Zero-point energy of ²⁴Mg³²S⁺ from local energies

The ²Π state of ²⁴Mg³²S⁺, not rotating and with electron spin ignored, is modelled in cm⁻¹ on the whole line by

H = −2.768 d²/dx² + V, V = 19760y² + 1500y³ + 400y⁴, y = 1 − e⁻ˣ < 1.

Here x = 1.5(r − 2.257) for a bond length r in Å, and the reduced mass 13.704 u gives the kinetic coefficient K = 2.768. V was fitted to CCSD(T)/def2-TZVPP energies from 2.00 to 2.66 Å (rms error 4 cm⁻¹ about its unrounded minimum) and made to keep a single well outside that range; the rounded numbers define H.

Enclose the lowest eigenvalue E₀, and test the spectroscopic formulas for ²⁴Mg³²S⁺ against it. All claims are about this model, not about experiment.

Bounds, including any figure marked "at least", are rounded outwards (lower ones down, upper ones up). Slacks and percentages come from the printed numbers.

Expanding, V = 19760(x² − 0.9241x³ + 0.4897x⁴ + …). Perturbation theory then gives levels Y₀₀ + ωₑ(v + ½) − ωₑxₑ(v + ½)², with ωₑ = 2√(2.768·19760) = 467.7421512, ωₑxₑ = 2.3986764 and Dunham's constant Y₀₀ = −0.0087422.

A Morse curve D(y − η)² has levels (2v + 1)√(KD)(1 − η) − K(v + ½)². With D = 18366.7 and η = −0.00067, V minus that curve is about −0.0082448 − 24.611y + 1393.3y² + 1500y³ + 400y⁴, which is at least −0.116 (lowest at y = 0.009). So

E₀ ≥ √(2.768·18366.7)·1.00067 − 2.768/4 − 0.116 ≥ 224.81.

For A = d/dx + W(y), H = K A†A + U with U = V − KW² + K(1 − y)dW/dy, so E₀ ≥ min U. A linear W repeats the Morse comparison. A term wy² in W would cancel the 1500y³ at w ≈ 3.21, and keeps U bounded below for |w| < √(400/2.768) = 12.0. Take

W = −0.46205 + 84.48y + 3.205y²,
U ≈ 233.2497 − 0.005625y − 4.402y² + 1.081y³ + 371.6y⁴.

U has minima 233.2366 at y = −0.078 and 233.2367 at y = 0.076, so E₀ ≥ 233.236. That removes 99.7% of the Morse bound's slack. It is still 0.027 under the best upper bound below, 233.2625986. In an uncertified grid solution the discarded K⟨A†A⟩ accounts for under 10⁻⁵ cm⁻¹, and the rest is the mean of U above the bound.

From above, take φ = exp(−84.06x − 84.5e⁻ˣ). Integrating by parts, 169⟨yⁿ⁺¹⟩ = (0.88 − n)⟨yⁿ⟩ + n⟨yⁿ⁻¹⟩, so ⟨y⟩ = 0.005207, ⟨y²⟩ = 0.0059134624, ⟨y³⟩ = 2.243×10⁻⁵ and ⟨y⁴⟩ = 0.0001047. The kinetic energy is 2.768·84.06/2, and

E₀ ≤ ⟨H⟩ ≈ 116.33904 + 116.85002 + 0.03365 + 0.04188, at most 233.2646.

The local energy Hφ/φ ≈ 233.36 − 28.07y − 4.212y² + 1500y³ + 400y⁴ has variance σ² = 2.7739. Also V ≥ 18390(y + 0.002)² − 2, which puts E₁ above 669.9. Temple's inequality, E₀ ≥ ⟨H⟩ − σ²/(E₁ − ⟨H⟩), then lowers ⟨H⟩ by 2.7739/(669.9 − 233.2646) ≈ 0.00635, to E₀ ≥ 233.2582.

Now multiply φ by a polynomial F(y). Any positive ψ gives Barta's bound E₀ ≥ min Hψ/ψ, which is the factorization with W = −ψ′/ψ; a linear program chooses F for it. Temple's bound uses the F of lowest energy (Ritz's). Each slack is the distance below 233.2625986, relative to the anharmonic shift |E₀ − ωₑ/2| = 0.608.

degree ≤ | Barta | slack | Temple | slack | Ritz (upper) | time
0 | −8063.77 | 1360000% | 233.2582 | 0.72% | 233.2646 | 200 ms
2 | −2359.81 | 426000% | 233.2584 | 0.69% | 233.2646 | 400 ms
4 | 195.46 | 6220% | 233.2625930 | 0.00092% | 233.2625998 | 500 ms
6 | 233.2559 | 1.1% | 233.2625985 | 1.6×10⁻⁵% | 233.2625986 | 700 ms
8 | 233.26249 | 0.018% | 233.2625985 | 1.6×10⁻⁵% | 233.2625986 | 1.4 s

Barta's certificate for degree ≤ 6 is F = 1 + 0.022174y + 0.02006y² − 1.0545y³ − 1.02y⁴ − 0.63y⁵ + 1.663y⁶. Its local energy dips to 1986 at y = −2.526, 233.25600 at y = −0.157, 233.25602 at y = −0.016 and 233.25609 at y = 0.112, while φ has an rms width of 0.077 in y. Sturm's theorem shows that neither F nor (H − 233.2559)(Fφ)/φ has a root with y ≤ 1.

Barta's bound passes Temple's for φ alone at degree 8. For ²⁴Mg³²S⁺ the best enclosure is 233.2625985 ≤ E₀ ≤ 233.2625986 cm⁻¹. Hence ωₑ/2 = 233.871 is too high by at least 0.60, ωₑ/2 − ωₑxₑ/4 = 233.27141 is too high by at least 0.0088 and ωₑ/2 − ωₑxₑ/4 + Y₀₀ = 233.2626643 is too high by at least 6.5×10⁻⁵.

Gaps and ratios use the printed bounds unless stated. Intermediate decimals and uncertified values are each rounded from full precision. The final lower bound is the table's at degree 6, and the worked certificates are lower rungs.